Spin-1 Ising chain, with J₁, J₂, K₁, K₂, D and h

An infinite chain has spins S = 0 or ±1. The energy is the sum over i of w = J₁Sᵢ₋₁Sᵢ + J₂Sᵢ₋₂Sᵢ + K₁Sᵢ₋₁²Sᵢ² + K₂Sᵢ₋₂²Sᵢ² + DSᵢ² − hSᵢ. Bound the least energy per site, E₀, over all sequences, for (J₁, J₂, K₁, K₂, D, h) = (−1, 2, −1, −1, 2, 1), (9, 6, 1, 1, 6, 7) and (3, 1, −1, 5, 3, 18).

A sequence is a walk v → v′ on 9 states, the last two symbols, and w(x) is the cost of appending x. For any function u, u(v′) − u(v) telescopes, so E₀ ≥ min [w + u(v′) − u(v)] over all steps. Any cycle's mean cost is an upper bound, and the best u reaches the minimum mean cycle.

For (−1, 2, −1, −1, 2, 1), no step is cheaper than appending + to −+, so E₀ ≥ −1 − 2 − 1 − 1 + 2 − 1 = −4. Let fₖ(v) = min [w + fₖ₋₁(v′)], with f₀ = 0, be the least cost of k steps from v.

v | w(+) | w(0) | w(−) | f₁ | f₂ | f₃ | f₄
++ | 0 | 0 | 0 | 0 | −2 | −4 | −8
+0 | 2 | 0 | 0 | 0 | 0 | −3 | −5
+− | 2 | 0 | −2 | −2 | −4 | −8 | −8
0+ | −1 | 0 | 3 | −1 | −1 | −3 | −5
00 | 1 | 0 | 3 | 0 | 0 | 0 | −2
0− | 1 | 0 | 1 | 0 | −3 | −5 | −5
−+ | −4 | 0 | 4 | −4 | −4 | −6 | −8
−0 | −2 | 0 | 4 | −2 | −3 | −3 | −5
−− | −2 | 0 | 2 | −2 | −6 | −6 | −8

Cutting the walk into free pieces of k steps gives E₀ ≥ min fₖ/k = −4, −3, −8/3, −2. Karp's algorithm finds the cycle (++−−), which gives E₀ ≤ −2, leaving gaps of 40%, 20%, 13%, 0. Gaps are relative to the full range of the energy per site, from the minimum to the maximum mean cycle, 5. Take u = min [fₖ + 2k] over k = 0 to 4. Then no excess Δ = w + u(v′) − u(v) + 2 is negative:

v | u | Δ(+) | Δ(0) | Δ(−)
++ | 0 | 2 | 2 | 0
+0 | 0 | 4 | 2 | 2
+− | −2 | 4 | 4 | 0
0+ | 0 | 1 | 2 | 3
00 | 0 | 3 | 2 | 5
0− | 0 | 1 | 2 | 1
−+ | −2 | 0 | 4 | 6
−0 | 0 | 0 | 2 | 6
−− | −2 | 0 | 4 | 4

Δ vanishes along −− → −+ → ++ → +− → −−, which repeats (++−−), so E₀ = K₁ + K₂ + D − J₂ = −2. No other cycle ties. A cheapest fault, …(++−−) +++−− (++−−)…, pays 2 on ++ → ++. Now vary h ≥ 0 alone. As E₀ is concave, certificates at the crossings and limits (not shown) prove the whole table.

a ground state | E₀ | range
(++−−) | −2 | 0 ≤ h ≤ 3
(+) | 1 − h | h ≥ 3

For (9, 6, 1, 1, 6, 7), no step is cheaper than appending + to −−, so E₀ ≥ −9 − 6 + 1 + 1 + 6 − 7 = −14.

v | w(+) | w(0) | w(−) | f₁ | f₂ | f₃ | f₄ | f₅ | f₆
++ | 16 | 0 | 0 | 0 | −2 | −6 | −6 | −6 | −7
+0 | 6 | 0 | 8 | 0 | −1 | −1 | −1 | −2 | −3
+− | −2 | 0 | 18 | −2 | −6 | −6 | −6 | −7 | −7
0+ | 9 | 0 | 5 | 0 | 0 | −1 | −1 | −1 | −2
00 | −1 | 0 | 13 | −1 | −1 | −1 | −2 | −2 | −2
0− | −9 | 0 | 23 | −9 | −9 | −9 | −10 | −11 | −11
−+ | 4 | 0 | 12 | 0 | 0 | −1 | −2 | −2 | −2
−0 | −6 | 0 | 20 | −6 | −6 | −6 | −7 | −7 | −7
−− | −14 | 0 | 30 | −14 | −14 | −14 | −15 | −16 | −16

So E₀ ≥ min fₖ/k = −14, −7, −14/3, −15/4, −16/5, −8/3. Karp's algorithm finds the cycle (++−0+0−), which gives E₀ ≤ −3/7, leaving gaps of 45%, 22%, 14%, 11%, 9.1%, 7.4%. Gaps are relative to the full range, 213/7. Take u = min [fₖ + (3/7)k] over k = 0 to 6. Then no excess Δ = w + u(v′) − u(v) + 3/7 is negative:

v | u | Δ(+) | Δ(0) | Δ(−)
++ | −33/7 | 115/7 | 33/7 | 0
+0 | −3/7 | 48/7 | 2/7 | 0
+− | −36/7 | 23/7 | 0 | 68/7
0+ | 0 | 33/7 | 0 | 2/7
00 | −4/7 | 0 | 3/7 | 36/7
0− | −62/7 | 0 | 26/7 | 129/7
−+ | −2/7 | 0 | 2/7 | 53/7
−0 | −39/7 | 0 | 38/7 | 120/7
−− | −97/7 | 0 | 61/7 | 213/7

Δ vanishes along 0− → −+ → ++ → +− → −0 → 0+ → +0 → 0−, which repeats (++−0+0−), so E₀ = (3K₁ + 4K₂ + 5D − J₁ − 4J₂ − h)/7 = −3/7. No other cycle ties. A cheapest fault, …(++−0+0−) +0− (++−0+0−)…, pays 2/7 on −+ → +0. Now vary h ≥ 0 alone.

a ground state | E₀ | range
(+0−) | −1/3 | 0 ≤ h ≤ 19/3
(++−0+0−) | (4 − h)/7 | 19/3 ≤ h ≤ 15/2
(+00) | (6 − h)/3 | 15/2 ≤ h ≤ 21
(++00) | (11 − h)/2 | 21 ≤ h ≤ 25
(++0) | (29 − 2h)/3 | 25 ≤ h ≤ 40
(+) | 23 − h | h ≥ 40

For (3, 1, −1, 5, 3, 18), no step is cheaper than appending + to 0−, so E₀ ≥ −3 − 1 + 3 − 18 = −19.

v | w(+) | w(0) | w(−) | f₁ | f₂ | f₃ | f₄
++ | −7 | 0 | 21 | −7 | −14 | −22 | −29
+0 | −9 | 0 | 25 | −9 | −22 | −29 | −36
+− | −13 | 0 | 27 | −13 | −22 | −29 | −36
0+ | −13 | 0 | 17 | −13 | −20 | −27 | −35
00 | −15 | 0 | 21 | −15 | −28 | −35 | −42
0− | −19 | 0 | 23 | −19 | −28 | −35 | −42
−+ | −9 | 0 | 23 | −9 | −16 | −23 | −31
−0 | −11 | 0 | 27 | −11 | −24 | −31 | −38
−− | −15 | 0 | 29 | −15 | −24 | −31 | −38

So E₀ ≥ min fₖ/k = −19, −14, −35/3, −21/2. Karp's algorithm finds the cycle (++0), which gives E₀ ≤ −22/3, leaving gaps of 32%, 18%, 12%, 8.7%. Gaps are relative to the full range, 109/3. Take u = min [fₖ + (22/3)k] over k = 0 to 4. Then no excess Δ = w + u(v′) − u(v) + 22/3 is negative:

v | u | Δ(+) | Δ(0) | Δ(−)
++ | 0 | 1/3 | 0 | 21
+0 | −22/3 | 0 | 4/3 | 79/3
+− | −22/3 | 0 | 16/3 | 97/3
0+ | −17/3 | 0 | 17/3 | 68/3
00 | −40/3 | 0 | 22/3 | 85/3
0− | −40/3 | 0 | 34/3 | 103/3
−+ | −5/3 | 0 | 5/3 | 74/3
−0 | −28/3 | 0 | 10/3 | 91/3
−− | −28/3 | 0 | 22/3 | 109/3

Δ vanishes along +0 → 0+ → ++ → +0, which repeats (++0), so E₀ = (J₁ + J₂ + K₁ + K₂ + 2D − 2h)/3 = −22/3. No other cycle ties. A cheapest fault, …(++0) +++0 (++0)…, pays 1/3 on ++ → ++. Now vary h ≥ 0 alone.

a ground state | E₀ | range
(0) | 0 | 0 ≤ h ≤ 3
(+00) | (3 − h)/3 | 3 ≤ h ≤ 6
(++00) | (4 − h)/2 | 6 ≤ h ≤ 16
(++0) | (14 − 2h)/3 | 16 ≤ h ≤ 19
(+) | 11 − h | h ≥ 19